Cutting an acyclic C₁₃H₁₅ anion into fragments: lower bounds in the Hubbard model

The neutral parent is C₁₃H₁₅, with the SMILES [CH2]C=CC(=C)C=CC=C(C=C)C=C. Its 13 carbons, numbered in that order, have one π orbital each, and the 12 bonds are 1–2–3–4–5, 6–7–8–9–10–11, 12–13, 4–6 and 9–12. The Hamiltonian is H = −t Σ hᵢⱼ + U Σ nᵢ↑nᵢ↓, where hᵢⱼ = Σσ (c†ᵢσ cⱼσ + h.c.) hops along a bond. Here t = 1 and U = 4, so energies are in units of t.

We bound E₀, the lowest energy of this finite lattice model with 14 π electrons, using interacting pieces of at most five atoms.

Bounds are rounded outwards (lower ones down, upper ones up, after a tiny safety margin that can shift even round values). Gaps and percentages come from the printed numbers.

From above, the best determinant found, with Sᶻ = 1, gives −2.445 and a matrix-product state of bond dimension 200 gives E₀ ≤ −4.084, with a hopping energy of −12.1. For a lower bound, put xᵢ = nᵢ − 1 and qᵢ = xᵢ²/2. Since Σxᵢ = 1, the on-site terms equal 4Σqᵢ + 2, and any multiple μ(Σxᵢ − 1) can be subtracted. If H is cut into pieces, E₀ is at least the sum of their lowest eigenvalues, each taken over all electron numbers N and spins S (Anderson's bound).

Start with the bonds. Each term is shared equally among those of the 12 pieces that contain it. Here μ = 1.8, which leaves a constant of 3.8. Like pieces share a row.

piece | how many | N, S | energy ≥
−h₁₂ + 4q₁ + 2q₂ − 1.8x₁ − 0.9x₂ | 3 | 2, 0 | −1.042
−h₂₃ + 2(q₂ + q₃) − 0.9(x₂ + x₃) | 3 | 2, 0 | −1.237
−h₃₄ + 2q₃ + (4/3)q₄ − 0.9x₃ − 0.6x₄ | 5 | 2, 0 | −1.343
−h₄₅ + (4/3)q₄ + 4q₅ − 0.6x₄ − 1.8x₅ | 1 | 2, 0 | −1.160

So E₀ ≥ 3.8 − 3×1.042 − 3×1.237 − 5×1.343 − 1.160 = −10.912. The pieces' ground states disagree: ⟨q₁₀⟩ is 0.111 in {10, 11} but 0.156 in {9, 10} (the symmetry-averaged trial state has 0.121). Moving a little of a term to the piece where it contributes the higher energy raises the sum.

The next table tunes the shares, then adds a free-electron piece that spans the whole graph (its minimum is −Σ|one-electron levels|), and then lets overlapping pieces trade terms Sᵢ·Sⱼ, xᵢxⱼ and longer hops that cancel in the sum. Each entry has its own tuned μ. A piece that lies inside a larger one is dropped.

pieces | how many | atoms in each | equal | tuned | free piece | trades | gap/hopping energy | seconds
bonds | 12 | 2 | −10.72 | −10.66 | −8.06 | −8.06 | 33% | 2.1
stars (an atom and its neighbours) | 9 | 3–4 | −6.02 | −5.27 | −5.27 | −5.24 | 9.6% | 3.9
connected triples | 13 | 3 | −6.76 | −5.94 | −5.87 | −5.77 | 14% | 4.8
connected sets of four | 15 | 4 | −6.61 | −5.02 | −5.02 | −4.89 | 6.7% | 11
bonds with all their neighbours | 8 | 4–5 | −6.06 | −4.81 | −4.81 | −4.69 | 5.0% | 11

For the bonds with all their neighbours, the three steps remove 63%, 0% and 6% of the equal shares' gap.

Here is a whole certificate on the bonds with all their neighbours, with the shares from the column “tuned” rounded. Here μ = 1.1, which leaves a constant of 3.1. Two pieces are left with no terms. Copies are images under the symmetry (10↔12, 11↔13). A piece's slack is its mean in the symmetry-averaged trial state less its bound.

piece | copies | N, S | energy ≥ | slack
−(h₁₂ + h₂₃) − 0.25h₃₄ + 4(q₁ + q₂) + 2.8q₃ + 0.3q₄ − 1.1(x₁ + x₂) − 0.75x₃ − 0.15x₄ | 1 | 4, 0 | −1.475 | 0.133
0.05(q₃ + q₄ + q₅) | 1 | 3, 1/2 or 3, 3/2 | −0.001 | 0.016
−0.75h₃₄ − (h₄₅ + h₄₆) − 0.35h₆₇ + 1.15q₃ + 3.65q₄ + 3.95q₅ + 2.85q₆ + 0.55q₇ − 0.35x₃ − 0.95x₄ − 1.1x₅ − 0.75x₆ − 0.25x₇ | 1 | 6, 0 | −1.934 | 0.191
−0.65h₆₇ − h₇₈ − 0.4h₈₉ + 1.15q₆ + 3.45q₇ + 3q₈ + 0.6q₉ − 0.35x₆ − 0.85x₇ − 0.8x₈ − 0.3x₉ | 1 | 5, 1/2 | −1.478 | 0.198
−0.3h₈₉ − 0.8h₉,₁₀ − 0.2h₉,₁₂ − h₁₀,₁₁ + 0.5q₈ + 1.7q₉ + 3.65q₁₀ + 4q₁₁ + 0.35q₁₂ − 0.15x₈ − 0.4x₉ − 1.05x₁₀ − 1.1x₁₁ − 0.05x₁₂ | 2 | 5, 1/2 | −1.533 | 0.115

So E₀ ≥ 3.1 − 1.475 − 0.001 − 1.934 − 1.478 − 2×1.533 = −4.854. The slacks of all copies add up to 0.768, which is this certificate's gap up to rounding, and 30% of that lies in the piece on {8, 9, 10, 11, 12} and its image. The best entry in the table of all the cuts gives −4.69 ≤ E₀ ≤ −4.084.